Stark shift of 2-methyl-1,3,4-oxadiazole at 40 kV/cm

Treat 2-methyl-1,3,4-oxadiazole (SMILES Cc1nnco1) as a rigid rotor with principal axes a, b and c, ignoring nuclear spin. Its calculated dipole (B3LYP/def2-SVPD) is 1.87 D along the a axis and 2.96 D along the b axis. With no angular momentum about the field, a state is a function of the field's direction n = (x, y, z) in the frame (a, b, c). In GHz, with its rounded rotational constants, a coupling of 0.5034 per D·kV/cm and L = −i n×∇ on the unit sphere,

H = 9.68 L_x² + 3.73 L_y² + 2.74 L_z² − 37.7x − 59.6y.

Bound its lowest eigenvalue E, and how well 40 kV/cm orients the dipole. All claims are about this model, not about experiment.

Bounds, including derived ones and any figure marked "at least", are rounded outwards (lower ones down, upper ones up), and the field term's minimum is rounded down. Gaps and percentages come from the printed bounds.

The field term alone gives E ≥ −70.5227. To use the kinetic energy, take Barta's bound E ≥ min Hψ/ψ with ψ = exp(k·n). The linear part of this local energy is (6.47k_x − 37.7)x + (12.42k_y − 59.6)y, when k_z = 0, and the rest is −9.68(n×k)_x² − 3.73(n×k)_y² − 2.74(n×k)_z². Cancelling the linear part, with k ≈ (5.83, 4.8, 0), proves E ≥ −350, worse than before. The better choice k = (1.3, 1.6, 0) has

Hψ/ψ ≈ −29.289x − 39.728y − 7.014x² + 11.398xy − 4.631y² − 31.085z².

Add 31.09(x² + y² + z² − 1), which is zero, and complete the squares:

24.08(x + 0.2367y − 0.6083)² + 25.11(y − 0.653)² + 0.0055z² − 50.706.

Done in exact fractions, this gives E ≥ −50.71.

From above, k = (1.6, 2, 0) has |⟨n⟩| = coth 2|k| − 1/(2|k|) = 0.804854, with |k| = 2.56125, and energy (0.804854/2.56125)(3.235·1.6² + 6.21·2² − 37.7·1.6 − 59.6·2). Hence E ≤ −46.00.

For a convergent ladder, keep the spherical harmonics up to J, and within the rest replace the field term by its minimum, about −70.5227. That lowers H and leaves only shell J + 1 coupled; higher shells lie above 2.74(J + 2)(J + 3) − 70.5227. At J = 0 the coupled levels solve E = −37.7²/[3(−64.05 − E)] − 59.6²/[3(−58.10 − E)], the rest of shell 1 lies at −57.11, and the bound is the least of all these.

J | lower | Ritz (upper) | gap/|E| | time
0 | −81 | 0 | 175% | 5 ms
1 | −68 | −35 | 71% | 7 ms
2 | −52.8 | −44.4 | 18% | 6 ms
3 | −46.82 | −46.17 | 1.4% | 7 ms
4 | −46.418 | −46.384 | 0.073% | 6 ms
5 | −46.4020 | −46.4006 | 0.0030% | 10 ms
6 | −46.401435 | −46.401401 | 7.3×10⁻⁵% | 10 ms
7 | −46.401425 | −46.401423 | 4.3×10⁻⁶% | 20 ms

So the exponentials miss E by 9.3% from below and 0.87% from above, and the ladder passes them at J = 3 and J = 3. Second-order perturbation theory, −(37.7²/6.47 + 59.6²/12.42)/3 = −169, is too low by at least 120. Harmonic libration about the field, with quanta 19.66 and 33.55, gives half their sum less 70.5227, or −43.92, too high by at least 2.4. Taken alone, the dipole along a gives [−23.761, −23.760] and the dipole along b gives [−36.094, −36.093]; their sum is too low by at least 13.

E is concave in the field, and its slope against the relative field is −√(37.7² + 59.6²)⟨cos⟩, for the angle between dipole and field. At 39.6 and 40.4 kV/cm it is at least −45.83055 and −46.97299, against at most −46.40142 midway. So (−45.83055 + 46.40142)/0.01 ≤ √(37.7² + 59.6²)⟨cos⟩ ≤ (−46.40142 + 46.97299)/0.01, and for 2-methyl-1,3,4-oxadiazole ⟨cos⟩ lies in [0.80948, 0.81048]. The last Ritz state has ⟨n⟩ = (0.498, 0.643, 0), uncertified, for a dipole along (0.535, 0.845, 0). The next eigenvalue of this H, 6.47 above E without a field, lies in [−26.04412, −26.04409] by the last row's matrices, which is 20.3573 to 20.3574 above it.

Gaps and ratios use the printed bounds unless stated. Intermediate decimals and uncertified values are each rounded from full precision. The comparisons with E use the table's best bounds, which are tighter than the worked exponentials'.